The equation of state of the Kondo lattice model on the chain of corner-sharing tetrahedra

Spin-½ electrons move on an infinite one-dimensional lattice with sites A, B and C in each cell. Each site i also has a localized spin ½, labelled i′. Each cell's bonds, with the far end's cell offset in brackets, are of three types:
  α: A–B, A–C, B–A(1), C–A(1)
  β: B–C
  γ: A–A(1)
Coordination numbers are 6 for A, and 3 for B and C.

  H = −Σ_bonds t T_ij + Σ_sites J_K S_i·S_i′,

with T_ij = Σ_σ (c†_iσ c_jσ + h.c.), n_i = n_i↑ + n_i↓ and S_i the spin at i. Here t = 1 and J_K = 3. Let e(n) be the ground-state energy per site at n electrons per site. What do bounds on it prove about the chemical potential, the charge gap at n = 5/3 and phase separation?

Bounds are rounded outwards (lower ones down, upper ones up), the lines' intercepts down and trial values Φ up. Percentages come from the printed numbers.

Lower bounds come from Anderson's argument. In a symmetry-averaged state equivalent terms have equal means, so one cell of H − μ Σ n_i has the same mean as any cluster operator h with the same total coefficient for each type of term. That mean is at least the lowest level of h over all particle numbers, or the sum of these if several clusters share h. The equivalent sites are B ~ C. The coefficients are optimized on the sites A0 B0 C0 (I) and A0 B0 A1 (II), and then on A0 B0 C0 A1 B1, there with T_ij and S_i·S_j allowed on further pairs, in 3 s a point. Sites are named by position, so B1 is site B of cell 1. Upper bounds are from matrix-product states of bond dimension up to 56. The gap between the two is given relative to the energy that the upper bound gains over uncorrelated sites, filled at random so as to minimize just the on-site terms.

At n = 5/3, with sites numbered from 1 as listed, the coefficients on three sites, at μ = 3.78, round to
  h on I = −1.53(T_12 + T_13)/2 − T_23 − 0.58 n_1 − 2(n_2 + n_3)/2.
  h on II = −2.47(T_12 + T_23)/2 − T_13 + 3(S_1·S_1′ + S_3·S_3′)/2 + 6 S_2·S_2′ − 3.2(n_1 + n_3)/2 − 5.56 n_2.
With 0, 1, 2, … electrons the lowest levels are about 0.00, −2.58, −5.168, −5.168, −5.168, −5.164, −5.160 on I; 0.00, −10.45, −14.37, −16.97, −18.030, −18.031, −17.52 on II. The proved minima give e ≥ [−5.1681 − 18.0309 + 3.78 × 5]/3 = −1.433. A separate certificate, not shown, has less rounded coefficients, and its own minima over all particle numbers give −1.432.

The table's other lower bounds, including all those on 5 sites, come from separate certificates that are not shown. Unless stated otherwise, what follows uses the better lower bound in each row. Each certificate holds at every density, as a line of slope μ below e(n).
n | lower bound, 3 sites | lower bound, 5 sites | upper bound | uncorrelated sites | gap | the better bound's line
1/6 | −0.980 | −0.966 | −0.864 | −0.375 | 21% | −0.001 − 5.793n
1/3 | −1.865 | −1.652 | −1.479 | −0.750 | 24% | −0.409 − 3.731n
1/2 | −2.445 | −2.119 | −1.919 | −1.125 | 25% | −1.149 − 1.941n
2/3 | −2.949 | −2.422 | −2.268 | −1.500 | 20% | −1.269 − 1.73n
5/6 | −3.065 | −2.662 | −2.494 | −1.875 | 27% | −1.777 − 1.063n
1 | −3.129 | −2.795 | −2.677 | −2.250 | 28% | −2.718 − 0.077n
4/3 | −2.595 | −2.235 | −2.160 | −1.500 | 11% | −5.842 + 2.705n
5/3 | −1.432 | −1.248 | −1.219 | −0.750 | 6.2% | −6.998 + 3.45n
11/6 | −0.741 | −0.668 | −0.632 | −0.375 | 14% | −7.822 + 3.902n
Exactly, e(0) = 0 and e(2) = 0.

Since e is convex, its slopes on either side of n lie between those of any chords to a lower and a higher density. The best chords give:
  n = 1/6: μ ≥ (−0.966 − 0)/(1/6) ≥ −5.80 and μ ≤ (−1.479 + 0.966)/(1/6) ≤ −3.07
  n = 1/3: μ ≥ (−1.652 + 0.864)/(1/6) ≥ −4.73 and μ ≤ (−2.268 + 1.652)/(1/3) ≤ −1.84
  n = 1/2: μ ≥ (−2.119 + 0.864)/(1/3) ≥ −3.77 and μ ≤ (−2.494 + 2.119)/(1/3) ≤ −1.12
  n = 2/3: μ ≥ (−2.422 + 1.479)/(1/3) ≥ −2.83 and μ ≤ (−2.677 + 2.422)/(1/3) ≤ −0.76
  n = 5/6: μ ≥ (−2.662 + 1.919)/(1/3) ≥ −2.23 and μ ≤ (−2.677 + 2.662)/(1/6) ≤ −0.09
  n = 1: μ ≥ (−2.795 + 2.268)/(1/3) ≥ −1.59 and μ ≤ (−2.160 + 2.795)/(1/3) ≤ 1.91
  n = 4/3: μ ≥ (−2.235 + 2.677)/(1/3) ≥ 1.32 and μ ≤ (−1.219 + 2.235)/(1/3) ≤ 3.05
  n = 5/3: μ ≥ (−1.248 + 2.160)/(1/3) ≥ 2.73 and μ ≤ (−0.632 + 1.248)/(1/6) ≤ 3.70
  n = 11/6: μ ≥ (−0.668 + 1.219)/(1/6) ≥ 3.30 and μ ≤ (0 + 0.668)/(1/6) ≤ 4.01
The charge gap at n = 5/3, the jump of the slope, is at most 3.70 − 2.73 = 0.97. Chords cannot show that it is positive.

If two densities coexist, e is linear between them. That rules out these pairs, and any that enclose them:
  0 and 1/3: mixed with weights 1/2 and 1/2, they have energy at least −0.826, but e(1/6) ≤ −0.864;
  1/6 and 2/3: mixed with weights 2/3 and 1/3, they have energy at least −1.452, but e(1/3) ≤ −1.479;
  1/3 and 1: mixed with weights 1/2 and 1/2, they have energy at least −2.224, but e(2/3) ≤ −2.268;
  5/6 and 4/3: mixed with weights 2/3 and 1/3, they have energy at least −2.520, but e(1) ≤ −2.677;
  1 and 5/3: mixed with weights 1/2 and 1/2, they have energy at least −2.022, but e(4/3) ≤ −2.160;
  4/3 and 11/6: mixed with weights 1/3 and 2/3, they have energy at least −1.191, but e(5/3) ≤ −1.219;
  5/3 and 2: mixed with weights 1/2 and 1/2, they have energy at least −0.624, but e(11/6) ≤ −0.632.

At a given μ the density minimizes e − μn. A line a + sn and a trial value Φ of e − μn then require a + (s − μ)n ≤ Φ.
  At μ = −4 the state with n = 1/6 reaches −0.197, so n ≥ (−0.197 + 0.001)/(−5.793 + 4) ≥ 0.10 and n ≤ (−0.197 + 1.149)/(−1.941 + 4) ≤ 0.47.
  At μ = −2 the state with n = 2/3 reaches −0.934, so n ≥ (−0.934 + 0.409)/(−3.731 + 2) ≥ 0.30 and n ≤ (−0.934 + 1.777)/(−1.063 + 2) ≤ 0.90.
  At μ = 0 the state with n = 1 reaches −2.677, so n ≥ (−2.677 + 1.777)/(−1.063) ≥ 0.84 and n ≤ (−2.677 + 5.842)/2.705 ≤ 1.18.
  At μ = 2 the state with n = 4/3 reaches −4.826, so n ≥ (−4.826 + 2.718)/(−0.077 − 2) ≥ 1.01 and n ≤ (−4.826 + 5.842)/(2.705 − 2) ≤ 1.45.